A moment bootstrap for the attractive Hubbard model on the chain at n = 7/8

Spin-½ electrons move on an infinite one-dimensional lattice. The bonds are j–(j+1). Each site has two bonds.

  H = −Σ_bonds t T_ij + Σ_sites U d_i,

with T_ij = Σ_σ (c†_iσ c_jσ + h.c.), n_i = n_i↑ + n_i↓ and d_i = n_i↑ n_i↓. Here t = 1 and U = −4. There are n = 7/8 electrons per site, and e is the ground-state energy per site. Which families of operators raise the lower bound on e most?

Bounds on e are rounded outwards (lower ones down, upper ones up). Gaps and percentages come from the rounded bounds.

For any operators O_a, the matrix ⟨O_a† O_b⟩ is positive semidefinite. The expectation values (moments) of a ground state averaged over the symmetries of H obey this. So the least energy of all symmetric moments that do, and that have the given density, is a lower bound, which a sum of squares certifies. The equation of motion
  [c_1↑, H] = −[c_0↑ + c_2↑] − 4 n_1↓ c_1↑
suggests which O to try.

Positive density matrices on single bonds, kept throughout, give e ≥ −2.83156. At that optimum the amplitudes g = ⟨c†_i↑ c_j↑⟩ around a site have Σg² = 2 × 0.391² ≈ 0.306, above Pauli's limit ⟨n↑⟩(1 − ⟨n↑⟩) = 0.438 × 0.562 ≈ 0.246. Operators are taken from windows: those of radius 0 to 9, counted in bonds, around the sites 0 1 2 3 4 5 hold 6, 8, 10, 12, …, 22 and 24 sites. Taking as O every c_i and c†_i in the largest window gives −2.73839. That optimum has Σg² = 2 × 0.313² ≈ 0.196. The site is empty, spin up, spin down or doubly occupied with probabilities 0.4966, 0.0659, 0.0659 and 0.3716, for which Cauchy–Schwarz allows 0.0659(√0.4966 + √0.3716)² ≈ 0.114, so no state has these moments. Adding b_iσ = (2n_i,−σ − 1)c_iσ gives −2.40575. With windows of radius 0, 1, 2, 3, 5, 8 and 9 this bound is −2.41185, −2.40699, −2.40607, −2.40585, −2.40577, −2.40576 and −2.40575.

Upper bounds come from trial states. Uncorrelated sites, filled at random so as to minimize just the on-site terms, have energy −1.75. A BCS state (on-site pair amplitudes up to 0.38) gives e ≤ −2.21062. Matrix-product states of bond dimension 16, 40 and 100 give e ≤ −2.30841, −2.31027 and −2.31040. A gap is the distance from a lower bound to −2.31040, relative to the energy −1.75 + 2.31040 = 0.56040 gained over the uncorrelated sites.

Each round now tries every remaining family and keeps the best. One-site operators fill the window of radius 7, and the others that of radius 6, which has 17 bonds. Here a pair i, j is a bond; l is two bonds from i; ñ_i = n_i − 1; S is the spin. Adjoints and all spin components are included. The 4-site ρ is the density matrix of the sites 0 1 2 3. A ground state also has ⟨[H, O]⟩ = 0, which is tried for number-conserving O of low degree whose equation needs no new moments. Trials above a size limit were skipped. Each entry is the rise of the rounded lower bound, in percent of the distance 0.09535 from −2.40575 to the upper bound, and 0 stands for anything under 0.05.
family | new moments at first | round 1 | round 2 | round 3 | round 4 | round 5 | round 6
{n_i, n_i², S_i, c†_i c_j} | 186 | 1.2 | 3.9 | 1.4 | 0.9 | 0 | not tried
{c_i c_i, c_i c_j} | 67 | 0 | 1.6 | 2.4 | 1.4 | 0 | 0
ñ_i c_j | 125 | 21.8 | 5.2 | 3.3 | 8.3 | kept | kept
S_i c_j | 170 | 26.1 | 9.1 | kept | kept | kept | kept
c†_i c_j c_j | 125 | 12.1 | 8.0 | 5.6 | kept | kept | kept
S_i S_j | 47 | 0 | 0 | 0 | 0 | 0 | 0
{c†_i b_j, b†_i b_j} | 371 | 0 | 0 | 0 | 0 | 0 | not tried
S_i b_j | 170 | 16.7 | 2.4 | 3.4 | 0.8 | 0.9 | not tried
c_i c_l | 32 | 0 | 0 | 0 | 0 | 0 | 0
ñ_i c_l | 122 | 12.8 | 1.6 | 1.0 | 0.9 | 0.5 | not tried
S_i c_l | 164 | 11.4 | 2.9 | 5.5 | 3.9 | 1.8 | kept
4-site ρ | 456 | 53.5 | kept | kept | kept | kept | kept
⟨[H, O]⟩ = 0 | 0 | no equations | 3.1 | 1.1 | 0.1 | 0.4 | 0.3
Once c†_i c_j c_j is in, the gain from ñ_i c_j grows from 3.3% to 8.3%. Once 4-site ρ is in, the gain from ⟨[H, O]⟩ = 0 grows from 0% to 3.1%. Most of what ñ_i c_j offered in round 1 is also supplied by 4-site ρ.

In the ladder each row adds to those above it. The last columns are some uncertified means at one optimum. Sums and limits use their unrounded values.
added | moments | largest matrix | seconds for this solve alone | lower bound | gap | d_i | T_ij | S_i·S_j | Σg² | its Cauchy–Schwarz limit
bonds only | 10 | 4 | <0.1 | −2.83156 | 93% | 0.317 | 1.565 | −0.181 | 0.306 | 0.182
c_i | 32 | 24 | <0.1 | −2.73839 | 76% | 0.372 | 1.252 | −0.099 | 0.196 | 0.114
b_i | 76 | 48 | <0.1 | −2.40575 | 17% | 0.348 | 1.015 | −0.080 | 0.129 | 0.147
4-site ρ | 532 | 48 | 2 | −2.35470 | 7.9% | 0.337 | 1.008 | −0.069 | 0.127 | 0.160
S_i c_j | 684 | 82 | 3 | −2.34601 | 6.4% | 0.339 | 0.990 | −0.066 | 0.123 | 0.157
c†_i c_j c_j | 850 | 116 | 3 | −2.34063 | 5.4% | 0.339 | 0.987 | −0.066 | 0.122 | 0.158
ñ_i c_j | 1072 | 150 | 5 | −2.33269 | 4.0% | 0.339 | 0.975 | −0.064 | 0.119 | 0.157
S_i c_l | 1446 | 182 | 9 | −2.33097 | 3.7% | 0.340 | 0.970 | −0.064 | 0.118 | 0.156
⟨[H, O]⟩ = 0 | 1446 | 182 | 7 | −2.33072 | 3.6% | 0.338 | 0.978 | −0.065 | 0.120 | 0.158
A spin with two neighbours has Σ_j S_i·S_j ≥ −1. In the row 'c_i', a site holds a spin with probability 0.132, which allows −0.132, yet the sum is −0.198. The later rows respect this to 0.01.

From the bound −2.33072 after round 6, leaving out c_i costs 0.01228; c†_i c_j c_j costs 0.00752; b_i costs 0.00748; S_i c_j costs 0.00705; 4-site ρ costs 0.00683; ñ_i c_j costs 0.00596; S_i c_l costs 0.00163; ⟨[H, O]⟩ = 0 costs 0.00025.

The gap 0.02032 of the best bound splits among the terms of H by the difference of their uncertified means:
term | coefficient per site | mean in the bound | in the best trial state | part of the gap
d_i | −4 | 0.3382 | 0.3394 | −0.005
T_ij | −1 | 0.9781 | 0.9530 | 0.025

Result: −2.33072 ≤ e ≤ −2.31040, a gap of 3.6%. The best mean-field energy found, −2.21062, is too high by 0.09978 to 0.12010.